13 repelling beads joined by 18 springs

Classical beads a to m move in a plane. Each of the springs ab, bc, bd, bi, cd, de, dm, ef, eh, em, fg, fh, fi, ij, jk, jl, jm, lm has the energy r²/2, and each of the 78 pairs of beads adds −ln r, r being their distance. Springs can cross. Enclose the lowest energy E₀.

Bounds are rounded outwards (lower ones down, upper ones up), the best c down, and energies in other dimensions up. Unless stated otherwise, gaps come from the printed bounds.

For any w > 0, −ln r ≥ m(w) − wr²/2 with m = (1 + ln w)/2, and equality at w = 1/r². Giving each pair a weight w leaves Σ m(w) plus a quadratic form in the positions, with the matrix Ω = L − L(w), where L is the springs' graph Laplacian and L(w) that of the weights. So Ω ⪰ 0 proves E₀ ≥ Σ m(w).

Equal weights. The degrees are 1, 4, 2, 4, 4, 4, 1, 2, 3, 4, 1, 2, 4, and det(λ − L) = λ(λ − 1)(λ − 3)(λ² − 8λ + 13)(λ⁴ − 12λ³ + 45λ² − 55λ + 18)². Its lowest nonzero root, 0.51735, must cover the eigenvalue 13w of L(w), so w = 0.03979 (rounded down) and E₀ ≥ −86.75.

Paths. There are 18, 30, 21, 9 pairs at graph distances D = 1, 2, 3, 4. Try w = c/D². By Cauchy–Schwarz a pair's r² is at most D times the sum of r² along a shortest path, so it loads each spring there by c/D, shared equally among such paths. The loads, divided by c, are
bi fi ij: 1 + 5/2 + 6/3 + 4/4 = 6.5
ab fg jk: 1 + 3/2 + 4/3 + 4/4 = 4.8333
de dm em: 1 + 4/2 + 4/3 + 1/4 = 4.5833
bd ef jm: 1 + 4/2 + 3/3 + 1/4 = 4.25
cd eh lm: 1 + 2/2 + 3/3 + 1/4 = 3.25
bc fh jl: 1 + 2/2 + 1/3 + 1/4 = 2.5833
Loads up to 1 keep Ω ⪰ 0, so c ≈ 0.1538. The unrounded c gives m ≈ −0.4359, −1.1290, −1.5345, −1.8222 and E₀ ≥ −90.35. Testing Ω directly allows c = 0.2449, for −72.22.

Free weights. E is convex in the Gram matrix of the beads, so its minimum in 12 dimensions is easy to find, and its unrounded distances give the best w, here rounded down.
pairs | D | r | w | m | r in 2D
ab fg jk | 1 | 2.267 | 0.194 | −0.3199 | 2.28–2.33
bc fh jl | 1 | 1.331 | 0.564 | 0.2136 | 1.09–1.13
bd ef jm | 1 | 1.811 | 0.304 | −0.0954 | 1.32–1.70
bi fi ij | 1 | 2.745 | 0.132 | −0.5125 | 2.55–3.17
cd eh lm | 1 | 1.763 | 0.321 | −0.0682 | 1.81–1.87
de dm em | 1 | 2.273 | 0.193 | −0.3225 | 2.20–2.64
ac gh kl | 2 | 2.704 | 0.136 | −0.4976 | 2.35–2.56
ad eg km | 2 | 4.017 | 0.0619 | −0.8911 | 3.65–3.97
ai gi ik | 2 | 4.809 | 0.0432 | −1.0710 | 4.79–5.47
be bm df dj ej fm | 2 | 3.721 | 0.0722 | −0.8142 | 3.19–4.03
bf bj fj | 2 | 4.649 | 0.0462 | −1.0374 | 4.62–5.14
ce cm dh dl el hm | 2 | 3.899 | 0.0657 | −0.8613 | 3.68–4.46
ci hi il | 2 | 3.586 | 0.0777 | −0.7775 | 3.01–3.76
di ei im | 2 | 2.194 | 0.207 | −0.2875 | 1.20–1.96
ae am dg dk ek gm | 3 | 5.920 | 0.0285 | −1.2789 | 5.29–6.30
af aj bg bk fk gj | 3 | 6.619 | 0.0228 | −1.3905 | 6.44–7.42
bh bl cf cj fl hj | 3 | 5.149 | 0.0377 | −1.1390 | 4.49–5.73
ch cl hl | 3 | 5.322 | 0.0353 | −1.1719 | 4.87–6.18
ag ak gk | 4 | 8.320 | 0.0144 | −1.6203 | 7.85–9.62
ah al cg ck gl hk | 4 | 7.183 | 0.0193 | −1.4738 | 6.16–7.95
Ω has the diagonal 0.395, 2.448, 0.585, 2.387, 2.387, 2.448, 0.395, 0.585, 1.62, 2.448, 0.395, 0.585, 2.387, and exact elimination finds only the positive pivots 0.395, 0.803, 0.507, 0.671, 1.84, 2.21, 0.07, 0.009, 0.235, 0.733, 0.006, 0.02. So E₀ ≥ −67.13. Weights of 14 digits (0.01 s) give −67.05, and with the best of 150 descents in 2D,
−67.05 ≤ E₀ ≤ −65.66.

Relative to the spring energy, which the virial theorem fixes at 39, the gap is 54% with equal weights, 63% with paths, 17% with the best c and 3.6% with free weights. The relaxed optimum spans 3 dimensions (numerically), with Σx² = 62.2, 62.2, 9.86 along its principal axes. The trial has Σx² = 75.6, 64.0. Of the gap, from unrounded values, 26.3% is the quadratic form Ω, and the tangents lose 73.7%, led by the rows of di (28.9%), bd (6.8%) and bc (6.7%). The best energies found in 1D (−45.20) and in 3D (−67.04) obey the same bound.